Sturmian bounds for BeHeH₃⁸⁺ as a pentagon

Nuclei 1–5, of charges 1, 1, 2, 4, 1, are fixed in order around a regular pentagon of side 0.8 about the origin of the xy plane, with 1 on the x axis. An electron in ℝ³, at distances r₁, …, r₅ from them, has H = −½Δ − 1/r₁ − 1/r₂ − 2/r₃ − 4/r₄ − 1/r₅ in atomic units. We enclose its ground energy E.

Bounds are rounded outwards (lower ones down, upper ones up), and the ratios Mv/v up for E's lower bound and down for its upper one. Gaps and percentages of −E come from the printed bounds.

The point group is Cs, and no two sites are equivalent. The table gives the distances Rᵢⱼ, the potential of the other charges Zⱼ, and ⟨H⟩ (rounded up) in each nucleus's own 1s orbital. Distances, overlaps and matrices are shown rounded, but used unrounded.
site | to 1 | to 2 | to 3 | to 4 | to 5 | Σ Zⱼ/Rᵢⱼ | 1s energy
1 | 0 | 0.8 | 1.29 | 1.29 | 0.8 | 7.14 | −5.92
2 | 0.8 | 0 | 0.8 | 1.29 | 1.29 | 7.61 | −6.08
3 | 1.29 | 0.8 | 0 | 0.8 | 1.29 | 7.80 | −9.10
4 | 1.29 | 1.29 | 0.8 | 0 | 0.8 | 5.30 | −13.2
5 | 0.8 | 1.29 | 1.29 | 0.8 | 0 | 8.57 | −6.39
Site 4 gives E ≤ −13.2, and merging all 9 units of charge gives E ≥ −40.5.

In the inner product of −½Δ + k²/2, k/rᵢ = Σₙ Pᵢₙ/n, where Pᵢₙ projects on the n² Sturmians of shell n about site i (hydrogen orbitals, all with exponent k). So H ≥ −k²/2 exactly when K = Σ ZᵢPᵢₙ/n is at most k (Birman–Schwinger). Past shell N, replacing 1/n by 1/(N+1) raises K and gives a lower bound on E, while replacing it by 0 gives an upper bound. As Σₙ Pᵢₙ = 1, either leaves a finite matrix.

For N = 1, K ≤ 4.5 + ½Σ ZᵢPᵢ₁, and that sum's nonzero eigenvalues are those of Mᵢⱼ = S(Rᵢⱼ)Zⱼ, with the overlap S(R) = (1+kR)e^(−kR). For a positive v, the top one lies between the least and greatest (Mv)ᵢ/vᵢ (Collatz–Wielandt). At k = 6.6, S(0.8) = 0.032 and S(1.29) = 0.0019. Here are M and a v:
M | 1 | 2 | 3 | 4 | 5 | v | Mv/v
1 | 1 | 0.032 | 0.004 | 0.007 | 0.032 | 1 | 1.076
2 | 0.032 | 1 | 0.064 | 0.007 | 0.002 | 1 | 1.106
3 | 0.002 | 0.032 | 2 | 0.128 | 0.002 | 1 | 2.164
4 | 0.002 | 0.002 | 0.064 | 4 | 0.032 | 1 | 4.100
5 | 0.032 | 0.002 | 0.004 | 0.128 | 1 | 1 | 1.166
So K ≤ 4.5 + 4.100/2 ≤ 6.6, and E ≥ −21.78.
For the upper bound, K ≥ Σ ZᵢPᵢ₁. At k = 4.1, S(0.8) = 0.161 and S(1.29) = 0.031. Here are M and a v:
M | 1 | 2 | 3 | 4 | 5 | v | Mv/v
1 | 1 | 0.161 | 0.063 | 0.125 | 0.161 | 0 | –
2 | 0.161 | 1 | 0.322 | 0.125 | 0.031 | 0 | –
3 | 0.031 | 0.161 | 2 | 0.644 | 0.031 | 2 | 4.270
4 | 0.031 | 0.031 | 0.322 | 4 | 0.161 | 7 | 4.115
5 | 0.161 | 0.031 | 0.063 | 0.644 | 1 | 1 | 5.634
So K reaches 4.115 ≥ 4.1, and E ≤ −8.405.

More shells, with k tuned, give these bounds in interval arithmetic. Only functions invariant under Cs are needed, as the ground state is positive.
N | functions | tail 9/(N+1) | lower | upper | gap/(−E) | time
1 | 5 | 9/2 | −21.2 | −8.5 | 95% | 20 ms
2 | 20 | 3 | −16.3 | −10.0 | 47% | 10 ms
3 | 50 | 9/4 | −14.7 | −11.6 | 23% | 20 ms
4 | 100 | 9/5 | −14.1 | −12.5 | 12% | 30 ms
6 | 280 | 9/7 | −13.66 | −13.10 | 4.2% | 60 ms
8 | 600 | 1 | −13.55 | −13.27 | 2.1% | 0.2 s
12 | 1820 | 9/13 | −13.480 | −13.382 | 0.73% | 2.8 s
From N = 8 to 12 the gap falls like N^−2.6. The upper bound passes site 4's −13.2 by N = 8. An uncertified Ritz calculation in 278 Gaussians gives −13.442.

A cut only misprices the weight beyond it. Here, uncertified, are the N = 12 trial state's weights ⟨Pᵢₙ⟩ in percent, the Gaussians' ⟨1/rᵢ⟩ = −∂E/∂Zᵢ, and the same derivative of the N = 2 lower bound.
site | n=1 | 2 | 3 | 4 | 5 | 6 | n>6 | ⟨1/rᵢ⟩ | at N=2
1 | 0.2 | 1.9 | 10.1 | 24.3 | 24.2 | 10.7 | 28.6 | 0.807 | 1.82
2 | 0.3 | 2.6 | 11.7 | 24.3 | 22.3 | 10.4 | 28.4 | 0.828 | 1.82
3 | 5.8 | 19.2 | 32.9 | 19.2 | 6.9 | 4.4 | 11.6 | 1.39 | 1.94
4 | 89.6 | 8.9 | 1.1 | 0.2 | 0.1 | <0.1 | 0.1 | 3.88 | 5.44
5 | 2.6 | 16.0 | 34.8 | 23.1 | 7.3 | 4.5 | 11.7 | 1.26 | 1.90
So ⟨−½Δ⟩ ≈ −13.44 + 0.807 + 0.828 + 2×1.39 + 4×3.88 + 1.26 ≈ 7.8. Cutting only some sites from 8 shells to 2 drops the lower bound from −13.55 to −14.18 for {3} (4.7% of −E), −14.16 for {1} (4.6%), −14.15 for {2} (4.5%), −13.86 for {5} (2.3%) and −13.56 for {4} (0.075%).

Taking one nucleus away, with the others fixed, releases its repulsion less the rise in E:
removed | N | new E | repulsion lost | net energy released
1 | 10 | [−12.69, −12.56] | [7.135, 7.136] | [6.21, 6.45]
2 | 10 | [−12.67, −12.55] | [7.612, 7.613] | [6.68, 6.91]
3 | 10 | [−10.90, −10.75] | [15.590, 15.591] | [12.86, 13.11]
4 | 10 | [−5.056, −5.043] | [21.180, 21.181] | [12.74, 12.86]
5 | 10 | [−12.26, −12.11] | [8.567, 8.568] | [7.19, 7.45]
These bounds don't decide whether losing 3 or 4 releases most.